Exact dimer ground states of a spin-(½, ½, 3/2, 3/2) chain with two dimers per cell

Each cell n ∈ ℤ has spins aₙ, bₙ, cₙ and dₙ of lengths ½, ½, 3/2 and 3/2 (ħ = 1), in that order. With Tₙ = aₙ + bₙ and Uₙ = cₙ + dₙ,

H = D + λV, D = Σₙ [0.5 Tₙ² + Uₙ²], V = Σₙ [dₙ·Tₙ₊₁ + cₙ·Tₙ].

Singlets on these dimers have energy 0. Bracket the range −λ₋ ≤ λ ≤ λ₊ in which no state is lower.

Bounds are rounded outwards (lower ones down, upper ones up), but values after ≈ are rounded to the nearest. Percentages come from the printed bounds.

If C is a spin, or a sum of spins, outside a dimer of total spin T, and has length at most ℓ, then −r T²/2 ≤ C·T ≤ ℓ T²/2, with r = 1 for ℓ = ½ and ℓ + 1 otherwise, the triplet being the worst case. H ≥ 0 as long as each dimer's term in D pays for its terms in λV.

For λ > 0, the terms of V, grouped by dimer, obey (dₙ₋₁ + cₙ)·Tₙ ≥ −4 Tₙ²/2, so λ₊ ≥ 1/4. H is also the sum of the translates of

0.5 T₂² + U₁² + λ[d₁·T₂ + c₂·T₂],

which on c₁…c₂ first turns negative at |λ| = 0.3485 for total spin ½, 0.5709 for 3/2, 1.3489 for 5/2 and 2.9431 for 7/2 (and no sooner for any other), so λ₊ ≥ 0.348.

Any state with ⟨λV⟩ < 0 wins once |λ| > ⟨D⟩/|⟨V⟩|. Trial states that gained little or nothing are left out. As a product state that repeats every two cells, couple c₁ + a₂ (spin 2) with d₁ to total spin ½, pointing down, so that ⟨c₁·d₁⟩ = −27/8, ⟨d₁·a₂⟩ = −9/8, ⟨cᶻ₁⟩ = −3/4, ⟨aᶻ₂⟩ = −1/4 and ⟨dᶻ₁⟩ = 1/2; couple b₂ + d₂ (spin 2) with c₂ to total spin ½, pointing down, so that ⟨b₂·c₂⟩ = −9/8, ⟨c₂·d₂⟩ = −27/8, ⟨bᶻ₂⟩ = −1/4, ⟨dᶻ₂⟩ = −3/4 and ⟨cᶻ₂⟩ = 1/2; point a₁, b₁ up. Per cell this has ⟨D⟩ = 53/32 and ⟨V⟩ = −2, so λ₊ ≤ 53/64 ≈ 0.8281. The best state of a finite run, with singlets elsewhere, gives λ₊ ≤ 0.6646 on c₁…d₂ (total spin 1) and 0.6464 on a₁…d₂ (0). Matrix-product states of bond dimension χ give λ₊ ≤ 1.8338/3.1975 ≤ 0.5736 (χ = 4), 1.6478/3.0417 ≤ 0.5418 (χ = 8), 1.6148/2.9951 ≤ 0.5392 (χ = 16) and 1.6116/2.9929 ≤ 0.5385 (χ = 32). Sharing each term among its copies in a cluster, equally or optimally, gives these lower bounds on λ₊:

best cluster tried of each length | equal shares | optimized | short of 0.5385 by | time
c₁…c₂ | 0.348 | 0.348 | 35% | 0.03 s
c₁…d₂ | 0.504 | 0.504 | 6.4% | 0.06 s
a₁…c₂ | 0.309 | 0.504 | 6.4% | 0.07 s
a₁…d₂ | 0.4249 | 0.504 | 6.4% | 0.6 s
a₁…a₃ | 0.4249 | 0.504 | 6.4% | 4 s

So 0.504 ≤ λ₊ ≤ 0.5385. The lower bound comes from the row c₁…d₂, and the upper from the state with χ = 32, by separate certificates that are not printed.

For λ < 0, the terms of −V, grouped by dimer, obey −(dₙ₋₁ + cₙ)·Tₙ ≥ −3 Tₙ²/2, so λ₋ ≥ 1/3. H is also the sum of the translates of

0.5 T₂² + U₁² + λ[d₁·T₂ + c₂·T₂],

which on c₁…c₂ first turns negative at |λ| = 1.5215 for total spin 3/2, 0.5083 for 5/2, 1.2747 for 7/2 and 2.5808 for 9/2 (and no sooner for any other), so λ₋ ≥ 0.508.

As a product state that repeats every two cells, couple b₁ + c₁ (spin 2) with d₁ to total spin ½, pointing up, so that ⟨b₁·d₁⟩ = −9/8, ⟨c₁·d₁⟩ = −27/8, ⟨bᶻ₁⟩ = 1/4, ⟨cᶻ₁⟩ = 3/4 and ⟨dᶻ₁⟩ = −1/2; likewise b₂ + c₂ with d₂, pointing down; point a₁ up and a₂ down. Per cell this has ⟨D⟩ = 13/8 and ⟨V⟩ = 3/2, so λ₋ ≤ 13/12 ≈ 1.0833. Finite runs give λ₋ ≤ 0.7625 on c₁…d₂ (total spin 1). Matrix-product states give λ₋ ≤ 1.6517/2.4456 ≤ 0.6754 (χ = 4), 1.4952/2.3107 ≤ 0.6471 (χ = 8), 1.4768/2.2922 ≤ 0.6443 (χ = 16) and 1.4758/2.2966 ≤ 0.6427 (χ = 32). Clusters give these lower bounds on λ₋:

best cluster tried of each length | equal shares | optimized | short of 0.6427 by | time
c₁…c₂ | 0.508 | 0.508 | 21% | 0.04 s
c₁…d₂ | 0.601 | 0.601 | 6.5% | 0.08 s
b₁…d₂ | 0.601 | 0.601 | 6.5% | 0.2 s
a₁…d₂ | 0.494 | 0.601 | 6.5% | 0.9 s
a₁…a₃ | 0.494 | 0.601 | 6.5% | 4 s

So 0.601 ≤ λ₋ ≤ 0.6427. The lower bound comes from the row c₁…d₂, and the upper from the state with χ = 32, by separate certificates that are not printed.